# Aronszajn's intermediate Hamiltonians, which keep a few squares of a positive perturbation: 5 electrons in 4 orbitals of the methyleneamidogen radical

The methyleneamidogen radical (CH₂N, SMILES C=[N]). Bond lengths in Å: C–H4 1.10. We keep 5 electrons in 4 localized ROHF/cc-pVDZ orbitals of the doublet, and freeze the other 10. Filled in the mean field: 1 = sp(N), 2 = σ(C–H4). Half filled: 3 = p(N). Empty: 4 = σ*(C–H4). The exchange integrals (pq|pq) listed below are rounded up, to keep the repulsion positive.

H = Σ h_pq E_pq + ½ Σ (pq|rs) (E_pq E_rs − δ_qr E_ps), where E_pq = a†_p↑ a_q↑ + a†_p↓ a_q↓. It is defined by these rounded integrals, in units of 5 millihartree, with h_pq = h_qp and (pq|rs) = (qp|rs) = (rs|pq). Any others are zero.
h11 = −502, h22 = −450, h33 = −441, h44 = −269, h12 = 5, h13 = −3, h14 = −2, h23 = −22, h24 = −26, h34 = 15
(11|11) = 153, (11|22) = 53, (11|33) = 121, (11|44) = 55, (22|22) = 136, (22|33) = 65, (22|44) = 125, (33|33) = 125, (33|44) = 66, (44|44) = 125
(12|12) = 1, (13|13) = 17, (14|14) = 2, (23|23) = 6, (24|24) = 30, (34|34) = 6
(11|14) = 3, (11|23) = 13, (11|24) = 6, (11|34) = −16, (22|12) = −1, (22|13) = 2, (22|14) = −2, (22|23) = −13, (22|24) = 5, (22|34) = 8, (33|14) = 2, (33|23) = 12, (33|24) = 7, (33|34) = −13, (44|12) = −1, (44|13) = 1, (44|14) = −1, (44|23) = −11, (44|24) = 2, (44|34) = 8
(12|13) = 2, (12|24) = −1, (13|14) = −4, (13|23) = −1, (14|23) = 1, (14|34) = −1, (23|24) = 5, (23|34) = −5, (24|34) = −6

Proved bounds are rounded outwards, and the gaps between them come from the printed numbers. Means, estimates and other approximate numbers below are rounded one at a time, so a list of them can miss its exact total in the last digit, and one that shows as zero may just be small.

Let E be the lowest energy of 5 electrons in a doublet. The plan is to write H = B + V, where B's spectrum is known and V is positive, and then to keep just enough of V. We use the whole space to decide what to keep. But the proof needs V's action on only a few states, so it also works when there are infinitely many, provided that B has only finitely many levels, and no continuum, below E. Write n1 = E_11, T12 = E_12 + E_21 and so on.

## A trial state

H is small enough to diagonalize numerically, so we use the ground state and its energy to choose a short trial state, allowing up to nine configurations and 30 determinants in all. For an upper bound, mix these configurations, where |22↑0⟩ means a†_1↑ a†_1↓ a†_2↑ a†_2↓ a†_3↑ acting on the vacuum, and so on:
φ1 = |22↑0⟩
φ2 = |20↑2⟩
φ3 = |2↑↑↓⟩ − 2|2↑↓↑⟩ + |2↓↑↑⟩
φ4 = |2↑02⟩
φ5 = |202↑⟩
φ6 = |022↑⟩
φ7 = |220↑⟩
The determinant |22↑0⟩ has the energy −2·502 − 2·450 − 441 + 153 + 136 + 4·53 + 2·121 + 2·65 − 2·1 − 17 − 6 = −1497. By the Slater–Condon rules, the lower triangle of ⟨φi|H + 1497|φj⟩ is
φ1: 0
φ2: 30, 359
φ3: 15, −15, 936
φ4: 6, −14, 9, 324
φ5: −5, 18, −27, 5, 304
φ6: 4, 0, 6, 0, 1, 301
φ7: −2, −5, 66, 7, 6, 17, 151
Take ψ = 200 φ1 − 17 φ2 − 4 φ3 − 4 φ4 + 4 φ5 − 3 φ6 + 4 φ7. Then ⟨ψ|H + 1497|ψ⟩ = −126852 and ⟨ψ|ψ⟩ = 40442, so E ≤ −1497 − 126852/40442 ≤ −1500.13.

## Choosing the solvable part

Taking V to be the whole repulsion would leave a lowest energy of about −2369, which is far too low. So put only the repulsion of the density's fluctuation into V. That is ½ Σ (pq|rs) δE_pq δE_rs, with each δE measured from its mean in φ1, and an exact Cholesky factorization shows that it is a sum of squares. What it leaves of H is
−1224.5 − 55.5 n1 − 93.5 n2 − 21 n3 + 75.5 n4 + 4 T12 + 1.5 T13 + 1.5 T14 − 7.5 T23 + 2 T24 − 12 T34
Squaring a_p ± a_q and its adjoint bounds each ±T_pq by n_p + n_q, by 4 − n_p − n_q, and so by 2. Use the first if φ1 has fewer than two electrons in p and q, the second if it has more, and otherwise 2. Putting those squares into V too leaves
B = −1283.5 − 50 n1 − 82 n2 − 24 n3 + 63.5 n4

From here on, measure energies from −1497, so that the upper bound from ψ is −3.13. With the occupations written in a row, the lowest of B's 20 doublet levels are
−74.5 for 2210, −48.5 for 1220, −16.5 for 2120, 13 for 2201, 39 for 1211 (two states), 65 for 0221
Each square that we keep will have rank one, so adding it to B can lift only one level past a given energy. So a tight bound needs a square for each level of B below E. If no level lies between E and the energy of ψ, that is three squares.

## Keeping one square

Since V = H − B is positive, the Cauchy–Schwarz inequality gives V ≥ V|ψ⟩⟨ψ|V/⟨ψ|V|ψ⟩. More generally, for several states u,
V ≥ Σ V|u_j⟩ (S⁻¹)_jk ⟨u_k|V, with S_jk = ⟨u_j|V|u_k⟩,
because the difference is (1 − R)† V (1 − R), for R = Σ |u_j⟩ (S⁻¹)_jk ⟨u_k|V. Call B plus the right-hand side H′. It acts on each u just as H does, so it is best to start with a good trial state.
For the normalized ψ, V has a mean of about 68.7, and Vψ has a length of about 73.6, with 93% of its weight on 2210 and 6.4% on 2012, leaving out any smaller parts.

The lowest levels of H′ are now about −48.51, −16.50 and −3.21. In its lowest state, the part of V that has been left out has a mean of about 100.44.

## The second square

Let w be the lowest state of H′, normalized, and V′ the part of V that is left out. Adding a state χ to the u raises the energy of w by ⟨χ|V′|w⟩²/⟨χ|V′|χ⟩, but the lowest level can't rise past the present second one. For each new square, we evaluate that formula for every configuration of up to six determinants that the u don't already span. The leading candidates are those in the top three, either by that formula or by their weight in w. Here are the leading candidates out of 20 configurations, with computed values.

|22↑0⟩: weight 0.000 in w, raises its energy by 0.00, new lowest level −48.51
|20↑2⟩: weight 0.000 in w, raises its energy by 0.00, new lowest level −48.51
|↑220⟩: weight 1.000 in w, raises its energy by 100.44, new lowest level −16.62
2|↑↑↓2⟩ − |↑↓↑2⟩ − |↓↑↑2⟩: weight 0.000 in w, raises its energy by 0.26, new lowest level −48.38
|↑022⟩: weight 0.000 in w, raises its energy by 5.37, new lowest level −45.15

Take χ1 = |↑220⟩. For the normalized χ1, V has a mean of about 100.5, and Vχ1 has a length of about 105.8, with 90% of its weight on 1220 and 8.0% on 1022, leaving out any smaller parts.

The lowest levels of H′ are now about −16.62, −3.25 and 13.01. In its lowest state, the part of V that has been left out has a mean of about 133.48.

## The third square

|22↑0⟩: weight 0.000 in w, raises its energy by 0.71, new lowest level −16.21
|2↑20⟩: weight 0.994 in w, raises its energy by 133.48, new lowest level −3.26
|2↑↓↑⟩ − |2↓↑↑⟩: weight 0.000 in w, raises its energy by 4.02, new lowest level −14.99
2|2↑↑↓⟩ − |2↑↓↑⟩ − |2↓↑↑⟩: weight 0.000 in w, raises its energy by 3.99, new lowest level −15.01
|↑022⟩: weight 0.000 in w, raises its energy by 0.01, new lowest level −16.61

Take χ2 = |2↑20⟩. For the normalized χ2, V has a mean of about 134.5, and Vχ2 has a length of about 138.4, with 94% of its weight on 2120 and 4.6% on 2111, leaving out any smaller parts.

The lowest levels of H′ are now about −3.26, 12.96 and 36.82. In its lowest state, the part of V that has been left out has a mean of about 0.21.
The lowest level is now within about 12% of the upper bound, which is our rule for stopping.

## Proving the bound

Completing squares in two different orders shows that the number of levels of H′ below L is the number of levels of B below L, less the number of negative eigenvalues of the Weinstein–Aronszajn matrix
W_jk = S_jk + ⟨u_j|V (B − L)⁻¹ V|u_k⟩.
Take L = −3.26, which has three levels of B below it. With the states as written, and not normalized, the lower triangle of W is about
ψ: −1876
χ1: 441.0, −119.4
χ2: 167.3, 56.65, −1218
Gaussian elimination in exact arithmetic, on the unrounded matrix, gives pivots of about −1876, −16 and −615, of which three are negative. So H′ has no level below L, and E ≥ −1497 − 3.26 = −1500.26.

## Result

So −1500.26 ≤ E ≤ −1500.13 is proved for this Hamiltonian. The window is 0.13 wide (about 0.65 millihartree), against the 3.13 by which the upper bound lies below the mean-field determinant. Diagonalizing in floating point gives E ≈ −1500.19, which isn't part of the proof.

# The same method for 5 electrons in 4 orbitals of the methyleneamidogen radical with its C–H4 bond stretched to 1.55 Å

The methyleneamidogen radical (CH₂N, SMILES C=[N]), with its C–H4 bond stretched from 1.10 to 1.55 Å. We keep 5 electrons in 4 localized ROHF/cc-pVDZ orbitals of the doublet, and freeze the other 10. Filled in the mean field: 1 = sp(N), 2 = σ(C–H4). Half filled: 3 = p(N) − s(H4). Empty: 4 = σ*(C–H4). The exchange integrals (pq|pq) listed below are rounded up, to keep the repulsion positive.

H = Σ h_pq E_pq + ½ Σ (pq|rs) (E_pq E_rs − δ_qr E_ps), where E_pq = a†_p↑ a_q↑ + a†_p↓ a_q↓. It is defined by these rounded integrals, in millihartree, with h_pq = h_qp and (pq|rs) = (qp|rs) = (rs|pq). Any others are zero.
h11 = −2480, h22 = −1924, h33 = −2117, h44 = −1473, h12 = 25, h13 = −22, h14 = −14, h23 = −208, h24 = −127, h34 = 154
(11|11) = 768, (11|22) = 259, (11|33) = 571, (11|44) = 290, (22|22) = 536, (22|33) = 326, (22|44) = 519, (33|33) = 573, (33|44) = 348, (44|44) = 541
(12|12) = 4, (13|13) = 78, (14|14) = 15, (23|23) = 51, (24|24) = 140, (34|34) = 60
(11|12) = −2, (11|13) = 5, (11|14) = 25, (11|23) = 95, (11|24) = 22, (11|34) = −122, (22|12) = −3, (22|13) = 5, (22|14) = −14, (22|23) = −48, (22|24) = 34, (22|34) = 49, (33|12) = −3, (33|13) = 5, (33|14) = 10, (33|23) = 81, (33|24) = 19, (33|34) = −93, (44|12) = −3, (44|13) = 2, (44|14) = −11, (44|23) = −38, (44|24) = 31, (44|34) = 46
(12|13) = 15, (12|14) = −5, (12|23) = −3, (12|24) = −7, (12|34) = 2, (13|14) = −30, (13|23) = −2, (13|34) = −1, (14|23) = 7, (14|24) = −1, (14|34) = −8, (23|24) = 37, (23|34) = −49, (24|34) = −32

Let E be the lowest energy of 5 electrons in a doublet.

## A trial state

H is small enough to diagonalize numerically, so we use the ground state and its energy to choose a short trial state, allowing up to nine configurations and 30 determinants in all. For an upper bound, mix these configurations, where |22↑0⟩ means a†_1↑ a†_1↓ a†_2↑ a†_2↓ a†_3↑ acting on the vacuum, and so on:
φ1 = |22↑0⟩
φ2 = |20↑2⟩
φ3 = |2↑↑↓⟩ − 2|2↑↓↑⟩ + |2↓↑↑⟩
φ4 = |202↑⟩
φ5 = |2↑02⟩
φ6 = |2↑20⟩
φ7 = |022↑⟩
φ8 = |220↑⟩
φ9 = |02↑2⟩
The determinant |22↑0⟩ has the energy −2·2480 − 2·1924 − 2117 + 768 + 536 + 4·259 + 2·571 + 2·326 − 2·4 − 78 − 51 = −6928. By the Slater–Condon rules, the lower triangle of ⟨φi|H + 6928|φj⟩ is
φ1: 0
φ2: 140, 1044
φ3: 147, −147, 2841
φ4: −37, 107, −126, 931
φ5: 32, −77, 105, 49, 949
φ6: 0, 32, −423, 9, 60, 394
φ7: 30, 0, 45, 4, 0, 5, 1218
φ8: 1, −37, 357, 51, 13, 49, 78, 442
φ9: 15, 4, 0, 0, −15, 0, −168, 30, 2127
Take ψ = 200 φ1 − 29 φ2 − 13 φ3 + 9 φ4 − 7 φ5 − 11 φ6 − 5 φ7 + 8 φ8 − 2 φ9. Then ⟨ψ|H + 6928|ψ⟩ = −1397973 and ⟨ψ|ψ⟩ = 42199, so E ≤ −6928 − 1397973/42199 ≤ −6961.1.

## Choosing the solvable part

Taking V to be the whole repulsion would leave a lowest energy of about −11351, which is far too low. So put only the repulsion of the density's fluctuation into V. That is ½ Σ (pq|rs) δE_pq δE_rs, with each δE measured from its mean in φ1, and an exact Cholesky factorization shows that it is a sum of squares. What it leaves of H is
−5724.5 − 287.5 n1 − 373.5 n2 − 131 n3 + 115 n4 + 16 T12 + 3.5 T13 + 15 T14 − 41 T23 − 1.5 T24 − 65 T34
Squaring a_p ± a_q and its adjoint bounds each ±T_pq by n_p + n_q, by 4 − n_p − n_q, and so by 2. Use the first if φ1 has fewer than two electrons in p and q, the second if it has more, and otherwise 2. Putting those squares into V too leaves
B = −5999.5 − 268 n1 − 316.5 n2 − 151.5 n3 + 50 n4

From here on, measure energies from −6928, so that the upper bound from ψ is −33.1. With the occupations written in a row, the lowest of B's 20 doublet levels are
−392 for 2210, −275.5 for 1220, −227 for 2120, −190.5 for 2201, −74 for 1211 (two states), −25.5 for 2111 (two states), 42.5 for 0221, 91 for 1121 (two states)
Each square that we keep will have rank one, so adding it to B can lift only one level past a given energy. So a tight bound needs a square for each level of B below E. If no level lies between E and the energy of ψ, that is six squares.

## Keeping one square

For the normalized ψ, V has a mean of about 333, and Vψ has a length of about 353, with 98% of its weight on 2210 and 2.0% on 2012, leaving out any smaller parts.

The lowest levels of H′ are now about −275.5, −227.3 and −190.6. In its lowest state, the part of V that has been left out has a mean of about 530.5.

## The second square

Here are the leading candidates out of 20 configurations, with computed values.

|22↑0⟩: weight 0.000 in w, raises its energy by 0.2, new lowest level −275.4
|2↑20⟩: weight 0.000 in w, raises its energy by 0.4, new lowest level −275.5
|↑220⟩: weight 1.000 in w, raises its energy by 530.5, new lowest level −227.3
|↑202⟩: weight 0.000 in w, raises its energy by 2.4, new lowest level −275.0
|↑022⟩: weight 0.000 in w, raises its energy by 23.7, new lowest level −264.7

Take χ1 = |↑220⟩. For the normalized χ1, V has a mean of about 531, and Vχ1 has a length of about 557, with 91% of its weight on 1220 and 6.3% on 1022, leaving out any smaller parts.

The lowest levels of H′ are now about −227.3, −190.6 and −76.5. In its lowest state, the part of V that has been left out has a mean of about 618.2.

## The third square

|22↑0⟩: weight 0.003 in w, raises its energy by 6.1, new lowest level −224.9
|220↑⟩: weight 0.000 in w, raises its energy by 3.4, new lowest level −227.2
|2↑20⟩: weight 0.996 in w, raises its energy by 618.2, new lowest level −190.9
|2↑↓↑⟩ − |2↓↑↑⟩: weight 0.000 in w, raises its energy by 28.4, new lowest level −221.8
2|2↑↑↓⟩ − |2↑↓↑⟩ − |2↓↑↑⟩: weight 0.000 in w, raises its energy by 24.9, new lowest level −221.6

Take χ2 = |2↑20⟩. For the normalized χ2, V has a mean of about 621, and Vχ2 has a length of about 653, with 90% of its weight on 2120 and 7.5% on 2111, leaving out any smaller parts.

The lowest levels of H′ are now about −190.9, −76.5 and −74.2. In its lowest state, the part of V that has been left out has a mean of about 621.6.

## The fourth square

|22↑0⟩: weight 0.002 in w, raises its energy by 1.6, new lowest level −190.3
|220↑⟩: weight 0.991 in w, raises its energy by 621.5, new lowest level −76.5
|2↑↓↑⟩ − |2↓↑↑⟩: weight 0.000 in w, raises its energy by 44.9, new lowest level −181.1
|022↑⟩: weight 0.000 in w, raises its energy by 5.0, new lowest level −190.1

Take χ3 = |220↑⟩. For the normalized χ3, V has a mean of about 633, and Vχ3 has a length of about 661, with 92% of its weight on 2201 and 5.2% on 2111, leaving out any smaller parts.

The lowest levels of H′ are now about −76.5, −74.2 and −59.5. In its lowest state, the part of V that has been left out has a mean of about 863.4.

## The fifth square

|22↑0⟩: weight 0.008 in w, raises its energy by 1.0, new lowest level −76.4
|↑2↓↑⟩ − |↓2↑↑⟩: weight 0.966 in w, raises its energy by 857.5, new lowest level −74.2
2|↑2↑↓⟩ − |↑2↓↑⟩ − |↓2↑↑⟩: weight 0.005 in w, raises its energy by 12.1, new lowest level −76.5
|↑↓2↑⟩ − |↓↑2↑⟩: weight 0.000 in w, raises its energy by 28.8, new lowest level −74.4

Take χ4 = |↑2↓↑⟩ − |↓2↑↑⟩. For the normalized χ4, V has a mean of about 883, and Vχ4 has a length of about 900, with 96% of its weight on 1211 and 2.2% on 1121, leaving out any smaller parts.

The lowest levels of H′ are now about −74.2, −59.5 and −34.5. In its lowest state, the part of V that has been left out has a mean of about 796.6.

## The sixth square

|22↑0⟩: weight 0.003 in w, raises its energy by 0.6, new lowest level −74.1
2|2↑↑↓⟩ − |2↑↓↑⟩ − |2↓↑↑⟩: weight 0.000 in w, raises its energy by 0.9, new lowest level −74.1
2|↑2↑↓⟩ − |↑2↓↑⟩ − |↓2↑↑⟩: weight 0.994 in w, raises its energy by 796.3, new lowest level −59.5
|↑202⟩: weight 0.000 in w, raises its energy by 28.7, new lowest level −70.9
2|↑↑2↓⟩ − |↑↓2↑⟩ − |↓↑2↑⟩: weight 0.000 in w, raises its energy by 7.1, new lowest level −72.9

Take χ5 = 2|↑2↑↓⟩ − |↑2↓↑⟩ − |↓2↑↑⟩. For the normalized χ5, V has a mean of about 802, and Vχ5 has a length of about 838, with 92% of its weight on 1211 and 6.1% on 1202, leaving out any smaller parts.

The lowest levels of H′ are now about −59.5, −34.5 and −27.5. In its lowest state, the part of V that has been left out has a mean of about 325.0.

## The seventh square

|22↑0⟩: weight 0.033 in w, raises its energy by 125.1, new lowest level −34.5
|2↑↓↑⟩ − |2↓↑↑⟩: weight 0.498 in w, raises its energy by 176.1, new lowest level −47.4
2|2↑↑↓⟩ − |2↑↓↑⟩ − |2↓↑↑⟩: weight 0.239 in w, raises its energy by 83.3, new lowest level −55.2

Take χ6 = |2↑↓↑⟩ − |2↓↑↑⟩, which raises the energy of w the most, since we choose by that while the second level is below the upper bound. For the normalized χ6, V has a mean of about 535, and Vχ6 has a length of about 582, with 86% of its weight on 2111, 6.3% on 2201 and 4.7% on 2120, leaving out any smaller parts.

The lowest levels of H′ are now about −47.4, −34.5 and 36.6. In its lowest state, the part of V that has been left out has a mean of about 457.0.
More squares could raise the bound further, but we allow only seven.

## Proving the bound

Take L = −47.4, which has six levels of B below it. With the states as written, and not normalized, the lower triangle of W is about
ψ: −579798
χ1: −1047.5, −698.73
χ2: 5280.2, 107.72, −55.309
χ3: −3792.2, −14.559, −1398.0, −1049.6
χ4: 35236, 2030.4, −493.11, 42.499, −56543
χ5: −29208, −5.0614, −305.10, −794.05, 8218.1, −138500
χ6: 18814, 8.5281, 3403.6, −4218.4, 267.35, −274.77, 27151
Gaussian elimination in exact arithmetic, on the unrounded matrix, gives pivots of about −579798, −697, 6.6, −311994, −48887, −135806 and −70, of which six are negative. So H′ has no level below L, and E ≥ −6928 − 47.4 = −6975.4.

## Result

So −6975.4 ≤ E ≤ −6961.1 is proved for this Hamiltonian. The window is 14.3 millihartree wide, against the 33.1 by which the upper bound lies below the mean-field determinant. Diagonalizing in floating point gives E ≈ −6961.4, which isn't part of the proof.

# The same method for 5 electrons in 4 orbitals of the methyleneamidogen radical with its C–H4 bond stretched to 2.85 Å

The methyleneamidogen radical (CH₂N, SMILES C=[N]), with its C–H4 bond stretched from 1.10 to 2.85 Å. Bond lengths in Å: C–N 1.21. We keep 5 electrons in 4 localized ROHF/cc-pVDZ orbitals of the doublet, and freeze the other 10. Filled in the mean field: 1 = sp(N), 2 = π(C–N). Half filled: 3 = s(H4). Empty: 4 = π*(C–N). The exchange integrals (pq|pq) listed below are rounded up, to keep the repulsion positive.

H = Σ h_pq E_pq + ½ Σ (pq|rs) (E_pq E_rs − δ_qr E_ps), where E_pq = a†_p↑ a_q↑ + a†_p↓ a_q↓. It is defined by these rounded integrals, in units of 10 millihartree, with h_pq = h_qp and (pq|rs) = (qp|rs) = (rs|pq). Any others are zero.
h11 = −242, h22 = −199, h33 = −113, h44 = −182, h12 = 2, h14 = 1, h23 = 5, h24 = 26, h34 = −7
(11|11) = 78, (11|22) = 43, (11|33) = 14, (11|44) = 54, (22|22) = 50, (22|33) = 18, (22|44) = 51, (33|33) = 62, (33|44) = 18, (44|44) = 57
(12|12) = 4, (13|13) = 1, (14|14) = 7, (23|23) = 1, (24|24) = 16, (34|34) = 1
(11|14) = −1, (11|23) = −3, (11|24) = −17, (11|34) = 3, (22|23) = −2, (22|34) = 1, (33|14) = −1, (33|23) = 2, (33|24) = 3, (33|34) = −3, (44|23) = −2, (44|24) = −5, (44|34) = 2
(12|14) = −4, (13|14) = 1, (14|24) = −1, (23|24) = 1, (24|34) = −1

Let E be the lowest energy of 5 electrons in a doublet.

## A trial state

H is small enough to diagonalize numerically, so we use the ground state and its energy to choose a short trial state, allowing up to nine configurations and 30 determinants in all. For an upper bound, mix these configurations, where |22↑0⟩ means a†_1↑ a†_1↓ a†_2↑ a†_2↓ a†_3↑ acting on the vacuum, and so on:
φ1 = |22↑0⟩
φ2 = |20↑2⟩
φ3 = |02↑2⟩
φ4 = |↑2↑↓⟩ − |↓2↑↑⟩
φ5 = |2↑02⟩
φ6 = |202↑⟩
φ7 = |2↑20⟩
The determinant |22↑0⟩ has the energy −2·242 − 2·199 − 113 + 78 + 50 + 4·43 + 2·14 + 2·18 − 2·4 − 1 − 1 = −641. By the Slater–Condon rules, the lower triangle of ⟨φi|H + 641|φj⟩ is
φ1: 0
φ2: 16, 79
φ3: 7, 4, 115
φ4: 2, 0, 0, 102
φ5: 1, −4, 0, 0, 99
φ6: −1, 3, 0, 0, 0, 79
φ7: 1, 1, 0, 0, 1, 2, 43
Take ψ = 100 φ1 − 19 φ2 − 5 φ3 − 2 φ4 − 2 φ5 + 2 φ6 − 2 φ7. Then ⟨ψ|H + 641|ψ⟩ = −36818 and ⟨ψ|ψ⟩ = 10406, so E ≤ −641 − 36818/10406 ≤ −644.53.

## Choosing the solvable part

Taking V to be the whole repulsion would leave a lowest energy of about −1084, which is far too low. So put only the repulsion of the density's fluctuation into V. That is ½ Σ (pq|rs) δE_pq δE_rs, with each δE measured from its mean in φ1, and an exact Cholesky factorization shows that it is a sum of squares. What it leaves of H is
−523 − 31 n1 − 30.5 n2 − 19.5 n3 + 5.5 n4 + 2.5 T12 − 1.5 T14 − 2.5 T23 − 0.5 T24 − 2.5 T34
Squaring a_p ± a_q and its adjoint bounds each ±T_pq by n_p + n_q, by 4 − n_p − n_q, and so by 2. Use the first if φ1 has fewer than two electrons in p and q, the second if it has more, and otherwise 2. Putting those squares into V too leaves
B = −547 − 28.5 n1 − 25.5 n2 − 19.5 n3 + 3 n4

From here on, measure energies from −641, so that the upper bound from ψ is −3.53. With the occupations written in a row, the lowest of B's 20 doublet levels are
−33.5 for 2210, −27.5 for 2120, −24.5 for 1220, −11 for 2201, −5 for 2111 (two states), −2 for 1211 (two states), 1 for 2021, 4 for 1121 (two states)
Each square that we keep will have rank one, so adding it to B can lift only one level past a given energy. So a tight bound needs a square for each level of B below E. If no level lies between E and the energy of ψ, that is six squares.

## Keeping one square

For the normalized ψ, V has a mean of about 27.8, and Vψ has a length of about 30.0, with 96% of its weight on 2210 and 3.1% on 2012, leaving out any smaller parts.

The lowest levels of H′ are now about −27.50, −24.50 and −11.08. In its lowest state, the part of V that has been left out has a mean of about 70.53.

## The second square

Here are the leading candidates out of 20 configurations, with computed values.

|22↑0⟩: weight 0.001 in w, raises its energy by 1.17, new lowest level −26.97
|2↑20⟩: weight 0.999 in w, raises its energy by 70.53, new lowest level −24.50
|2↑↓↑⟩ − |2↓↑↑⟩: weight 0.000 in w, raises its energy by 0.51, new lowest level −27.33
|20↑2⟩: weight 0.000 in w, raises its energy by 0.03, new lowest level −27.49

Take χ1 = |2↑20⟩. For the normalized χ1, V has a mean of about 70.5, and Vχ1 has a length of about 71.4, with 98% of its weight on 2120, leaving out any smaller parts.

The lowest levels of H′ are now about −24.50, −11.08 and −5.30. In its lowest state, the part of V that has been left out has a mean of about 90.36.

## The third square

|22↑0⟩: weight 0.000 in w, raises its energy by 0.01, new lowest level −24.50
2|2↑↑↓⟩ − |2↑↓↑⟩ − |2↓↑↑⟩: weight 0.000 in w, raises its energy by 0.00, new lowest level −24.50
|↑220⟩: weight 0.999 in w, raises its energy by 90.36, new lowest level −11.08
|↑↓2↑⟩ − |↓↑2↑⟩: weight 0.000 in w, raises its energy by 3.01, new lowest level −23.79
2|↑↑2↓⟩ − |↑↓2↑⟩ − |↓↑2↑⟩: weight 0.000 in w, raises its energy by 3.31, new lowest level −23.81

Take χ2 = |↑220⟩. For the normalized χ2, V has a mean of about 90.5, and Vχ2 has a length of about 95.6, with 90% of its weight on 1220, 6.6% on 1121 and 2.8% on 1022, leaving out any smaller parts.

The lowest levels of H′ are now about −11.08, −5.30 and −5.02. In its lowest state, the part of V that has been left out has a mean of about 66.04.

## The fourth square

|22↑0⟩: weight 0.014 in w, raises its energy by 0.00, new lowest level −11.08
|220↑⟩: weight 0.985 in w, raises its energy by 66.02, new lowest level −5.35
|2↑↓↑⟩ − |2↓↑↑⟩: weight 0.000 in w, raises its energy by 1.15, new lowest level −10.94
|2↑02⟩: weight 0.000 in w, raises its energy by 1.01, new lowest level −10.82
|20↑2⟩: weight 0.000 in w, raises its energy by 0.00, new lowest level −11.08

Take χ3 = |220↑⟩. For the normalized χ3, V has a mean of about 67.0, and Vχ3 has a length of about 67.9, with 97% of its weight on 2201 and 1.8% on 2102, leaving out any smaller parts.

The lowest levels of H′ are now about −5.35, −5.03 and −3.68. In its lowest state, the part of V that has been left out has a mean of about 28.28.

## The fifth square

|22↑0⟩: weight 0.018 in w, raises its energy by 0.05, new lowest level −5.34
|2↑↓↑⟩ − |2↓↑↑⟩: weight 0.443 in w, raises its energy by 5.24, new lowest level −5.31
2|2↑↑↓⟩ − |2↑↓↑⟩ − |2↓↑↑⟩: weight 0.510 in w, raises its energy by 14.41, new lowest level −5.26
|20↑2⟩: weight 0.000 in w, raises its energy by 0.10, new lowest level −5.34

Take χ4 = 2|2↑↑↓⟩ − |2↑↓↑⟩ − |2↓↑↑⟩. For the normalized χ4, V has a mean of about 50.5, and Vχ4 has a length of about 53.3, with 96% of its weight on 2111 and 1.9% on 2012, leaving out any smaller parts.

The lowest levels of H′ are now about −5.26, −3.71 and −2.49. In its lowest state, the part of V that has been left out has a mean of about 28.07.

## The sixth square

|22↑0⟩: weight 0.006 in w, raises its energy by 0.04, new lowest level −5.25
|2↑↓↑⟩ − |2↓↑↑⟩: weight 0.902 in w, raises its energy by 27.99, new lowest level −3.73
|20↑2⟩: weight 0.000 in w, raises its energy by 0.09, new lowest level −5.23
|↑2↓↑⟩ − |↓2↑↑⟩: weight 0.000 in w, raises its energy by 0.09, new lowest level −5.26
|022↑⟩: weight 0.000 in w, raises its energy by 0.03, new lowest level −5.26

Take χ5 = |2↑↓↑⟩ − |2↓↑↑⟩. For the normalized χ5, V has a mean of about 35.5, and Vχ5 has a length of about 39.1, with 94% of its weight on 2111 and 2.7% on 2201, leaving out any smaller parts.

The lowest levels of H′ are now about −3.73, −2.50 and −2.01. In its lowest state, the part of V that has been left out has a mean of about 2.13.
The lowest level is now within about 12% of the upper bound, which is our rule for stopping.

## Proving the bound

Take L = −3.73, which has six levels of B below it. With the states as written, and not normalized, the lower triangle of W is about
ψ: −1770
χ1: 68.41, −167.2
χ2: −25.53, 15.74, −169.1
χ3: 812.6, 27.20, −0.09320, −579.4
χ4: −2361, 393.2, 28.39, 14.68, −12487
χ5: −553.4, −108.8, −5.762, 306.7, −2979, −2182
Gaussian elimination in exact arithmetic, on the unrounded matrix, gives pivots of about −1770, −165, −167, −185, −3697 and −189, of which six are negative. So H′ has no level below L, and E ≥ −641 − 3.73 = −644.73.

## Result

So −644.73 ≤ E ≤ −644.53 is proved for this Hamiltonian. The window is 0.20 wide (about 2.0 millihartree), against the 3.53 by which the upper bound lies below the mean-field determinant. Diagonalizing in floating point gives E ≈ −644.57, which isn't part of the proof.